Two-photon Rabi model with a Kerr term: can a converged truncation be trusted?

A doublet (σz = ±1, σ₊ = σ₋† = |↑⟩⟨↓|) couples to an untruncated oscillator a. In units of a's quantum,
H = a†a + 4σz + 0.001a†²a² + 0.51(a² + a†²)(σ₊ + σ₋).
Among the states that H connects to |0,↓⟩ (no quanta), the lowest level seems to settle when a few are kept. Is that plateau the sector's ground energy?

Bounds are rounded outwards (lower ones down, upper ones up). Gaps and percentages come from the printed numbers, and the percentage for the plateau is rounded up.

a²σ₊ annihilates |0,↓⟩, and a†²σ₊ and a†²σ₋ alternately generate |0,↓⟩, |2,↑⟩, |4,↓⟩, |6,↑⟩, |8,↓⟩, …. In this chain d(n) = ⟨n|H|n⟩ and β(n) = ⟨n−1|H|n⟩², counting sites from 0.
|4j,↓⟩: d(2j) = 4j − 4 + 0.001(4j)(4j−1) = 0.016j² + 3.996j − 4, β(2j) = 0.2601(4j)(4j−1).
|4j+2,↑⟩: d(2j+1) = (4j+2) + 4 + 0.001(4j+2)(4j+1) = 0.016j² + 4.012j + 6.002, β(2j+1) = 0.2601(4j+2)(4j+1).
Thus d = −4, 6.002, 0.012, 10.03, 4.056, 14.09, 8.132, 18.182, … and β = 0, 0.5202, 3.1212, 7.803, 14.5656, 23.409, 34.3332, 47.3382, ….

Cut after sites 1, 2, 3, 4, 6 and 8, the chain gives the upper bounds −4.0517419, −4.0559912, −4.0567240, −4.0568527, −4.0568893 and −4.0568918.

Further along, a flat wave of alternating sign has about this energy:
n | (d(n) + d(n+1))/2 | β(n+1) | β(n+2) | mean d minus both √β
2 | 5.021 | 7.803 | 14.5656 | −1.59
4 | 9.073 | 23.409 | 34.3332 | −1.62
10 | 21.421 | 120.1662 | 143.5752 | −1.52
20 | 42.641 | 447.8922 | 492.1092 | −0.706
40 | 87.481 | 1727.5842 | 1813.4172 | 3.33
100 | 241.201 | 10560.5802 | 10771.2612 | 34.7
200 | 561.401 | 41928.6402 | 42347.4012 | 151
400 | 1441.801 | 167088.7602 | 167923.6812 | 623

For any weight q > 0, a link can lower the energy by at most qψ(n)² + (β/q)ψ(n−1)², by a completed square. So H ≥ diag R, with R(n) = d(n) − q(n) − β(n+1)/q(n+1) and q(0) = 0. The weights q(2j) = 0.5(4j) and q(2j+1) = 0.6(4j+2) give
R(2j) = 0.016j² + 3.996j − 4 − 0.5(4j) − 0.4335(4j+1) = 0.016j² + 0.262j − 4.4335,
R(2j+1) = 0.016j² + 4.012j + 6.002 − 0.6(4j+2) − 0.5202(4j+3) = 0.016j² − 0.4688j + 3.2414.
So the lowest energy is E ≥ R(0) = −4.4335.

Now keep up to 10 sites exact. For the tail, q(2j) = 0.51(4j) and q(2j+1) = 0.6(4j+2) give
R(2j) = 0.016j² + 3.996j − 4 − 0.51(4j) − 0.4335(4j+1) = 0.016j² + 0.222j − 4.4335,
R(2j+1) = 0.016j² + 4.012j + 6.002 − 0.6(4j+2) − 0.51(4j+3) = 0.016j² − 0.428j + 3.272.
Beyond site 9, R(n) ≥ R(10) = −2.9235 ≥ x = −4.05691, so there the pivots of H − x, eliminated inwards by p(n) = d(n) − x − β(n+1)/p(n+1), are at least q(n). From q(10) = 10.2, rounding down:
p(9): 26.36291 − 98.838/10.2 → 16.67291
p(8): 16.29691 − 79.5906/16.67291 → 11.52326
p(7): 22.23891 − 62.424/11.52326 → 16.82169
p(6): 12.18891 − 47.3382/16.82169 → 9.37479
p(5): 18.14691 − 34.3332/9.37479 → 14.48461
p(4): 8.11291 − 23.409/14.48461 → 6.49678
p(3): 14.08691 − 14.5656/6.49678 → 11.84493
p(2): 4.06891 − 7.803/11.84493 → 3.41014
p(1): 10.05891 − 3.1212/3.41014 → 9.14363
p(0): 0.05691 − 0.5202/9.14363 → 0.00001
All are positive, so E ≥ −4.05691. Each row below is a separate certificate, whose pivots keep more digits than the worked ones. With S = d(0) − E ≈ 0.0569:
last site kept | lower (pivots) | upper (chain cut there) | gap/S | time
1 | −4.20 (tail) | −4.05 | 2.6 | 3 ms
2 | −4.0618 | −4.0559 | 0.10 | 3 ms
4 | −4.05703 | −4.05685 | 0.0032 | 3 ms
5 | −4.056901 | −4.056882 | 3.3e-4 | 3 ms
7 | −4.0568928 | −4.0568912 | 2.8e-5 | 4 ms
9 | −4.05689214 | −4.05689197 | 3.0e-6 | 4 ms
(tail): set by the least R further out.

So the plateau is the lowest level, to within 0.0006% of S. The last trial state peaks on site 0, |0,↓⟩, with ⟨a†a⟩ ≈ 0.0198 and ⟨σz⟩ ≈ −0.987 (uncertified). The first bound is short by 662% of S.